Making a bootstrap see the offset charge of a circuit of four Josephson junctions on three islands

Superconducting islands 1, 2 and 3 and the ground, 0, are joined by the junctions 1–2, 2–0, 2–3 and 3–0. A junction of the default area, 1, has capacitance C and Josephson energy 0.25, in units of e²/2C. A further capacitance 2C joins each of 1–0, 2–0 and 3–0. H = 4(n − g)ᵀc⁻¹(n − g) + V, where c is the capacitance matrix in units of C, nⱼ = −i ∂/∂φⱼ counts Cooper pairs, with no cut-off, the offset charges are g = (0.3, 0, 0.75), and
  V = −0.25 cos φ₂ − 0.25 cos φ₃ − 0.25 cos(φ₁ − φ₂) − 0.25 cos(φ₂ − φ₃).
Bound the ground energy E₀.

Bounds, including those on the charging energy, ε and the shift, are rounded outwards (lower ones down, upper ones up). Gaps and percentages come from the printed numbers.

Here c = [3, −1, 0; −1, 5, −1; 0, −1, 4], so the charging energy at g = 0 is (76n₁² + 32n₁n₂ + 8n₁n₃ + 48n₂² + 24n₂n₃ + 56n₃²)/53. With the offsets it is (3800n₁² + 1600n₁n₂ + 400n₁n₃ + 2400n₂² + 1200n₂n₃ + 2800n₃² − 2580n₁ − 1380n₂ − 4320n₃ + 2007)/2650. With uⱼ = exp(iφⱼ), n − g has the same commutators as n, so squares alone can't prove more than the ground energy at g = 0. But charges are integers, which makes each of these products P nonnegative:
  n₁(n₁ − 1), n₂(n₂ − 1), n₃(n₃ − 1), (n₁ + n₂)(n₁ + n₂ − 1), (n₁ + n₃ − 1)(n₁ + n₃ − 2), (n₂ + n₃)(n₂ + n₃ − 1), (n₁ − n₃)(n₁ − n₃ + 1), (n₁ − n₂)(n₁ − n₂ − 1), (n₂ − n₃)(n₂ − n₃ + 1), (n₁ + n₂ + n₃ − 1)(n₁ + n₂ + n₃ − 2)

Subtracting
  0.7n₁(n₁ − 1) + 0.3n₃(n₃ − 1)
leaves the charging energy (1945n₁² + 1600n₁n₂ + 400n₁n₃ + 2400n₂² + 1200n₂n₃ + 2005n₃² − 725n₁ − 1380n₂ − 3525n₃ + 2007)/2650, which is at least 0.1642 for all real n. Its offset can only raise the energy, so E₀ ≥ 0.1642 + min ε, where ε is the local energy of any exp F under (389n₁² + 320n₁n₂ + 80n₁n₃ + 480n₂² + 240n₂n₃ + 401n₃²)/530 + V. Take
  F = 0.21 cos φ₂ + 0.28 cos φ₃ + 0.18 cos(φ₁ − φ₂) + 0.16 cos(φ₂ − φ₃)
  ∂₁F = −0.18 sin(φ₁ − φ₂)
  ∂₂F = −0.21 sin φ₂ + 0.18 sin(φ₁ − φ₂) − 0.16 sin(φ₂ − φ₃)
  ∂₃F = −0.28 sin φ₃ + 0.16 sin(φ₂ − φ₃)
  ε = (−217009 − 60480 cos φ₁ − 221444 cos φ₂ − 161580 cos φ₃ − 34560 cos(φ₁ − φ₃) − 168400 cos(φ₁ − φ₂) + 52920 cos 2φ₂ + 35280 cos(φ₂ + φ₃) − 184980 cos(φ₂ − φ₃) + 78596 cos 2φ₃ − 20160 cos(φ₁ − φ₂ + φ₃) + 20160 cos(φ₁ − φ₂ − φ₃) + 60480 cos(φ₁ − 2φ₂) + 60480 cos(2φ₂ − φ₃) + 62944 cos(φ₂ − 2φ₃) + 44469 cos(2φ₁ − 2φ₂) + 34560 cos(φ₁ − 2φ₂ + φ₃) + 41024 cos(2φ₂ − 2φ₃))/2650000
A sum of squares proves ε ≥ −0.31, so E₀ ≥ −0.1458. On the charge states (0, −1, 1), (0, 0, 0), (0, 0, 1), (0, 1, 0), (0, 1, 1), (1, −1, 1),
  H = [3067/2650, −0.125, −0.125, 0, 0, 0; −0.125, 2007/2650, −0.125, −0.125, 0, 0; −0.125, −0.125, 487/2650, −0.125, −0.125, −0.125; 0, −0.125, −0.125, 3027/2650, −0.125, 0; 0, 0, −0.125, −0.125, 2707/2650, 0; 0, 0, −0.125, 0, 0, 3087/2650],
and the vector (0.14, 0.24, 1, 0.16, 0.15, 0.12) gives E₀ ≤ 0.082.

Level L imposes ⟨O†O⟩ ≥ 0 on products of up to L of V's exponentials, or up to L − 1 and one charge, and ⟨O†PO⟩ ≥ 0 on products of up to L − 1. The duals are checked exactly. The gap is the distance to the best upper bound, relative to the shift E₀(g) − E₀(0) ≈ 0.164.

L | free moments | lower bound without P | with P | gap | seconds
1 | 38 | −0.22 | −0.11 | 0.95 | 0.06
2 | 340 | −0.1209 | 0.0403 | 0.034 | 10

A trial state with all |nⱼ| ≤ 9 gives E₀ ≤ 0.0459. At g = 0, the last bound without P and a similar trial state put E₀(0) in [−0.1209, −0.1180], so the shift lies in [0.1583, 0.1668]. At level 2 the heaviest term with P is about 0.74 O†PO, with P = n₁(n₁ − 1) and O ≈ 1 + 0.1u₂ − 0.1u₂⁻¹ − 0.1u₁⁻¹u₂, rounded to tenths and without any smaller terms.

kept at level 2 (selected cases) | lower bound | part of the full gain
no P | −0.1209 | 0%
only ⟨P⟩ ≥ 0 | 0.0067 | 79.2%
only single islands' P | 0.0397 | 99.6%
only P = n₁(n₁ − 1) | −0.0071 | 70.6%
only P = n₂(n₂ − 1) | −0.1209 | 0%
only P = n₃(n₃ − 1) | −0.0745 | 28.8%
only P = (n₁ + n₂)(n₁ + n₂ − 1) | −0.0764 | 27.6%
only P = (n₁ + n₃ − 1)(n₁ + n₃ − 2) | −0.1199 | 0.6%
only P = (n₂ + n₃)(n₂ + n₃ − 1) | −0.0964 | 15.2%
only P = (n₁ + n₂ + n₃ − 1)(n₁ + n₂ + n₃ − 2) | −0.1203 | 0.4%
everything | 0.0403 | 100%

The last optimum without P has ⟨n⟩ = g, and its least ⟨P⟩ is ⟨n₁(n₁ − 1)⟩ = −0.20, which no integer charge allows.

As the first offset varies, with the products P shifted to follow it:

g₁ | E₀, from level 2 and a trial state
0 | [−0.0727, −0.0677]
0.2 | [−0.0235, −0.0187]
0.4 | [0.1271, 0.1342]
0.6 | [0.1451, 0.1539]
0.8 | [−0.0139, −0.0080]